Quenched free energy of a disordered three-state Potts chain in fields

Each site of an infinite chain has one of three colours. A step adds a site, with weight u, v or w for its colour, times x if it repeats the last one. Steps are independently of type A with u = 6 or B with u = 1, equally likely, and x = 3, v = 2 and w = 2 throughout. Bound γ = lim ⟨ln Z⟩/N = −βf per step.

Bounds are rounded outwards (lower ones down, upper ones up), as are the least and greatest ratios below. Gaps come from the printed numbers.

The state is the last colour. From the old state (row) to the new (column), the transfer matrices are A = [18 2 2; 6 6 2; 6 2 6] and B = [3 2 2; 1 6 2; 1 2 6].

By Jensen, averaging Z itself bounds γ from above: (1/2)A + (1/2)B = [21 4 4; 7 12 4; 7 4 12]/2 has the characteristic polynomial 2λ³ − 45λ² + 288λ − 560 and top eigenvalue (37 + √249)/4 ≈ 13.1949, so γ ≤ 2.5799. Multiplying each type's matrix by some c > 0 only adds ⟨ln c⟩ to γ, but can improve this annealed bound (Morita). Annealing shifts the types' frequencies to 0.735 and 0.265, and c = (3, 7) counters that. It gives [75 20 20; 25 60 20; 25 20 60]/2, with eigenvalue (155 + 5√161)/4 ≈ 54.6107, and subtracting (1/2) ln 3 + (1/2) ln 7 leaves γ ≤ 2.4780. Such weights on runs of 2, 3 and 4 steps give 2.47532, 2.475017 and 2.4749790. From below, ln Z is convex in the entries' logarithms, so each entry may be replaced by its geometric mean: [7.3485 2 2; 2.4495 6 2; 2.4495 2 6] has eigenvalue 10.8213, and γ ≥ 2.3815.

End the product of matrices with the column e = (1, 1, 1), which doesn't change γ. A step M after the k steps W multiplies Z by a weighted mean of the ratios of WMe's components to We's, whatever came earlier. So the mean logarithms of the least and greatest ratio bound γ.
k = 0: Ae = (22, 14, 14): 14 to 22; Be = (7, 9, 9): 7 to 9. So (1/2) ln 14 + (1/2) ln 7 ≤ γ ≤ (1/2) ln 22 + (1/2) ln 9, or 2.292 ≤ γ ≤ 2.645.
k = 1: AAe = (452, 244, 244): 122/7 to 226/11; ABe = (162, 114, 114): 81/11 to 57/7; BAe = (122, 134, 134): 134/9 to 122/7; BBe = (57, 79, 79): 57/7 to 79/9. So (1/4) ln(122/7) + (1/4) ln(81/11) + (1/4) ln(134/9) + (1/4) ln(57/7) ≤ γ ≤ (1/4) ln(226/11) + (1/4) ln(57/7) + (1/4) ln(122/7) + (1/4) ln(79/9), or 2.413 ≤ γ ≤ 2.538.
k = 2: AAAe = (9112, 4664, 4664): 1166/61 to 20.160; AABe = (3372, 1884, 1884): 843/113 to 471/61; ABAe = (2732, 1804, 1804): 902/57 to 1366/81; ABBe = (1342, 974, 974): 671/81 to 487/57; BAAe = (2332, 2404, 2404): 1202/67 to 1166/61; BABe = (942, 1074, 1074): 471/61 to 537/67; BBAe = (902, 1194, 1194): 1194/79 to 902/57; BBBe = (487, 689, 689): 487/57 to 689/79. The unrounded ratios give 2.453 ≤ γ ≤ 2.498.
k = 3: AAAAe = (182672, 91984, 91984): 19.722 to 20.048; AAABe = (68232, 35304, 35304): 7.488 to 7.570; AABAe = (56392, 30824, 30824): 16.360 to 16.724; AABBe = (28052, 15844, 15844): 8.319 to 8.410; ABAAe = (51592, 33224, 33224): 18.416 to 18.885; ABABe = (21252, 14244, 14244): 7.778 to 7.896; ABBAe = (21012, 14964, 14964): 15.363 to 15.658; ABBBe = (11522, 8434, 8434): 8.585 to 8.660; BAAAe = (45992, 46424, 46424): 19.311 to 19.723; BAABe = (17652, 18444, 18444): 7.569 to 7.673; BABAe = (15412, 17164, 17164): 15.981 to 16.361; BABBe = (7922, 9134, 9134): 8.409 to 8.505; BBAAe = (16612, 21564, 21564): 18.060 to 18.417; BBABe = (7122, 9534, 9534): 7.895 to 7.985; BBBAe = (7482, 10454, 10454): 15.172 to 15.364; BBBBe = (4217, 5999, 5999): 8.659 to 8.707. The unrounded ratios give 2.467 ≤ γ ≤ 2.483.

Gaps are relative to the plain annealed bound's excess over the last row's midpoint, 0.105.
k | sequences | γ ≥ | γ ≤ | gap | time
3 | 16 | 2.467 | 2.483 | 15% | <0.01 s
4 | 32 | 2.4723 | 2.4778 | 5.2% | <0.01 s
5 | 64 | 2.4740 | 2.4760 | 1.9% | <0.01 s
6 | 128 | 2.47464 | 2.47532 | 0.65% | <0.01 s
7 | 256 | 2.47485 | 2.47510 | 0.24% | <0.01 s
8 | 512 | 2.474933 | 2.475016 | 0.079% | <0.01 s
10 | 2,048 | 2.474968 | 2.474979 | 0.010% | 0.01 s
12 | 8,192 | 2.4749728 | 2.4749742 | 0.0013% | 0.04 s
14 | 32,768 | 2.47497343 | 2.47497359 | 0.00015% | 0.2 s

The periodic chain AB = [58 52 52; 26 52 36; 26 36 52] grows at 2.4226 per step, below γ. Long pure stretches, with eigenvalues 20 and (11 + √41)/2, give 2.5796, above γ.